Lowest level of a quantum-well structure with 100 meV barriers

In this cross-section the outer rectangles reach to infinity. The inner columns are 6, 3 and 3 nm wide, and the inner rows, from the top, 8 and 6 nm high.

  1    2   [3]   4    5
  6   [7]  [8]   9   10
 11  [12] [13] [14]  15
 16   17   18   19   20

Brackets mark the well material, with V = 0 and effective mass m = 0.35. Elsewhere V = 100 meV and m = 0.4. Bound the lowest level E of −∇·c∇ + V in the plane, where c = (38.1/m) meV·nm², and its binding energy below the continuum of the quantum wells. Where is the coarse lower bound's slack?

Bounds, including those on the binding energy, are rounded outwards (lower ones down, upper ones up). Gaps and binding energies come from the printed bounds.

In meV and nm, c = 108.9 in the well and 95.25 outside. Motion along any one column or row costs at least that line's one-dimensional lowest level ε.

line | well widths | ε ≥
column 1, 6, 11, 16 | no well | 100
column 2, 7, 12, 17 | 14 nm | 4
column 3, 8, 13, 18 | unbounded | 0
column 4, 9, 14, 19 | 6 nm | 15.6
column 5, 10, 15, 20 | no well | 100
row 1, 2, 3, 4, 5 | 3 nm | 37.4
row 6, 7, 8, 9, 10 | 9 nm | 8.4
row 11, 12, 13, 14, 15 | 12 nm | 5.2
row 16, 17, 18, 19, 20 | no well | 100

The outermost lines put the continuum's edge between 37.4446 and 37.4447. With ε as the potential along the other axis, and the smaller c throughout, the adiabatic bound is E ≥ 8.4 by columns and 10.4 by rows. Hard walls around a 9×14 nm rectangle give E ≤ 108.9×277π²/15876 ≤ 18.8, already a bound state.

Hersch's method gives each shared border its own number p, and adds p∫ψ² over that border to the energy on one side and −p∫ψ² on the other, which changes nothing in total. Each rectangle then separates into intervals with these Robin coefficients at their ends (c∂ψ/∂n + pψ = 0), and E is at least the lowest rectangle's level. The table gives each interval's two coefficients and its ground state, with rounded constants and coordinates measured within the rectangle, and adds up the exact levels, each rounded down.

rectangle | x ends: ground state | y ends: ground state | level ≥
1 | (open, −44.6): exp(0.468x) | (−80.3, open): exp(−0.843y) | 100 − 20.9 − 67.7 = 11.4
2 | (44.6, −28.9): sinh(0.300x + 0.76) | (−87.3, open): exp(−0.917y) | 100 − 8.6 − 80.1 = 11.3
3 | (28.9, 91.5): sin(0.505(3−x) + 0.54) | (−42.2, open): exp(−0.388y) | 27.7 − 16.4 = 11.3
4 | (−91.5, 91.8): sinh(0.961(3−x) + 3.2) | (−8.4, open): exp(−0.0882y) | 100 − 87.9 − 0.8 = 11.3
5 | (−91.8, open): exp(−0.964x) | (−0.6, open): exp(−0.00630y) | 100 − 88.5 − 0.1 = 11.4
6 | (open, −93.7): exp(0.984x) | (3.7, 80.3): sin(0.193(8−y) + 0.23) | 100 − 92.2 + 3.5 = 11.3
7 | (93.7, 9.9): sin(0.267x + 0.30) | (2.3, 87.3): sin(0.183(8−y) + 0.22) | 7.7 + 3.6 = 11.3
8 | (−9.9, 85.4): sin(0.304(3−x) + 0.37) | (−5.2, 42.2): sin(0.111(8−y) + 0.28) | 10.0 + 1.3 = 11.3
9 | (−85.4, 69.6): cosh(0.897(3−x) + 1.1) | (−33.5, 8.4): cosh(0.353(8−y) + 0.26) | 100 − 76.8 − 11.9 = 11.3
10 | (−69.6, open): exp(−0.731x) | (−59.9, 0.6): cosh(0.629(8−y) + 0.010) | 100 − 50.9 − 37.7 = 11.4
11 | (open, −93.5): exp(0.982x) | (65.7, −3.7): sin(0.184y + 0.26) | 100 − 91.8 + 3.2 = 11.4
12 | (93.5, 5.6): sin(0.249x + 0.28) | (94.2, −2.3): sin(0.206y + 0.23) | 6.7 + 4.6 = 11.3
13 | (−5.6, 26.8): cos(0.209x + 0.24) | (93.7, 5.2): sin(0.247y + 0.28) | 4.7 + 6.6 = 11.3
14 | (−26.8, 98): sinh(0.0468(3−x) + 0.052) | (94.1, 33.5): sin(0.327y + 0.36) | −0.3 + 11.6 = 11.3
15 | (−98, open): exp(−1.03x) | (66, 59.9): sin(0.358y + 0.48) | 100 − 100.9 + 12.2 = 11.3
16 | (open, −64.2): exp(0.674x) | (open, −65.7): exp(0.690y) | 100 − 43.3 − 45.4 = 11.3
17 | (64.2, 1.6): sin(0.221x + 0.32) | (open, −94.2): exp(0.989y) | 100 + 4.6 − 93.2 = 11.4
18 | (−1.6, 14.5): cos(0.193x + 0.087) | (open, −93.7): exp(0.984y) | 100 + 3.5 − 92.2 = 11.3
19 | (−14.5, 63.9): sin(0.215(3−x) + 0.31) | (open, −94.1): exp(0.988y) | 100 + 4.3 − 93.0 = 11.3
20 | (−63.9, open): exp(−0.671x) | (open, −66): exp(0.693y) | 100 − 42.9 − 45.8 = 11.3

Hence E ≥ 11.3, set by rectangles 2, 3, 4, 6, 7, 8, 9, 12, 13, 14, 15, 16, 18, 19 and 20. Subdividing tightens this. Each row below uses the optimal p on its grid for the lower bound, and Rayleigh–Ritz with piecewise biquadratic functions for the upper one. Those end in exponential tails.

parts per inner side | per open side | numbers p | lower | upper | gap/binding | time
1 | 1 | 31 | 11.36 | 11.67 | 1.2% | 9 ms
2 | 2 | 142 | 11.43 | 11.55 | 0.46% | 30 ms
4 | 4 | 604 | 11.483 | 11.513 | 0.12% | 80 ms
8 | 8 | 2488 | 11.5006 | 11.5076 | 0.027% | 0.4 s
16 | 17 | 10676 | 11.5053 | 11.5071 | 0.0069% | 2.1 s

It binds by 25.9375 to 25.9394 meV (the table divides by the first), where the adiabatic bound allows 27.1 and the certificate 26.2.

With undivided rectangles, the best p makes all 20 levels equal, and their Lagrange multipliers act as probabilities. On the best trial state the 20 inequalities have a total slack of 11.5071 − 11.36 ≈ 0.15. The shares, uncertified, are:

rectangle | multiplier | trial probability | slack
7 | 38.8% | 38.8% | 3.4%
12 | 26.0% | 26.9% | 2.5%
8 | 14.8% | 14.8% | 17.7%
13 | 14.2% | 13.9% | 22.5%
14 | 3.7% | 3.1% | 14.9%
9 | 0.7% | 0.8% | 26.7%
3 | 0.4% | 0.3% | 3.2%
2 | 0.2% | 0.2% | 6.9%
4 | <0.1% | <0.1% | 1.0%
the other eleven together | 1.2% | 1.2% | 1.2%